Relaxation rate of a birth–death process with self-repressed production

A count n = 0, 1, 2, … rises by one at rate b(n) = 3n + 6/(n + 1) (division + self-repressed production) and falls by one at rate d(n) = 0.2n(n − 1)(n − 2) + 4 min(n, 3) (three-body loss + service). Bound the generator's gap Δ, with no cut-off on n.

Bounds are rounded outwards (lower ones down, upper ones up), and the constant B in Hardy's inequality is rounded up. Percentages come from the printed bounds.

For any observable f, the differences f(n+1) − f(n) decay under a tridiagonal matrix whose row n is −d(n), a(n) = b(n) + d(n+1), −b(n+1). Constants drop out, so its lowest level is Δ. A positive trial vector with successive ratios v(n) gives Chen's Barta-type bound Δ ≥ inf κ(n), κ = a(n) − d(n)/v(n−1) − b(n+1)v(n).
With v = 1, κ = (3n⁴ + 6n³ − 18n² − 51n)/[5(n + 1)(n + 2)] for n ≥ 3, and runs 4, 2, 2.7, 0.9, 4.4, 64/7, …. Its least value is at n = 3, so Δ ≥ 9/10.

From π(n+1)/π(n) = b(n)/d(n+1), the equilibrium π runs 0.195, 0.293, 0.220, 0.133, 0.083, 0.046, 0.020, 0.0071, …, with median 2. Hardy's inequality gives Δ ≥ 1/(4B), where B is the largest product of a tail's probability and the resistance Σ1/(πb) between it and the median. From the unrounded π, the largest on each side are 0.1953 × 1.422 for n ≤ 0 and 0.1589 × 1.284 for n ≥ 4. So Δ ≥ 1/(4 × 0.278) ≥ 0.899.

To force κ ≥ x, take p(n) = b(n+1)v(n) from the pivots p(n) = a(n) − x − b(n)d(n)/p(n−1):
n | b | d | a | p at x = 3.12, rounded down | at 3.14, up
0 | 6 | 0 | 10 | 6.88 | 6.86
1 | 6 | 4 | 14 | 7.391 | 7.362
2 | 8 | 8 | 21.2 | 9.42 | 9.367
3 | 10.5 | 13.2 | 27.3 | 9.466 | 9.364
4 | 13.2 | 16.8 | 37.2 | 10.65 | 10.38
5 | 16 | 24 | 52 | 12.82 | 11.87
6 | 132/7 | 36 | 510/7 | 16.78 | 12.53
7 | 21.75 | 54 | 100.95 | 27.83 | 4.075
8 | 74/3 | 79.2 | 2062/15 | – | −345
As p(7) ≥ b(8), continue with v = 1. Then κ(8 + j) − 3.12 ≥ (15j⁴ + 510j³ + 6312j² + 33303j + 61980)/[25(j + 9)(j + 10)] ≥ 0, so Δ ≥ 3.12. The pivot −345 shows that a finite block has a level at or below 3.14, so Δ ≤ 3.14.

The same two tests, with x optimized:
pivots kept | tail v | Δ ≥ | Δ ≤ | width over the best upper bound | seconds
2 | 1 | 0.899 | 6.71 | 186% | 0.1
3 | 1 | 0.899 | 5.12 | 135% | 0.1
5 | 1 | 2.57 | 3.57 | 32% | 0.1
7 | 1 | 3.092 | 3.177 | 2.7% | 0.1
9 | 1 | 3.1301 | 3.1331 | 0.096% | 0.1
10 | 1 | 3.13103 | 3.13144 | 0.013% | 0.1
12 | 1 | 3.13115 | 3.13117 | <0.001% | 0.1

So 3.13115 ≤ Δ ≤ 3.13117, a width of under 0.001% of the upper bound. Hardy reaches 29% of that bound, and v = 1 reaches 29%. The test function n has ⟨b⟩/Var n ≈ 8.52/2.54, about 1.07 times that bound (uncertified).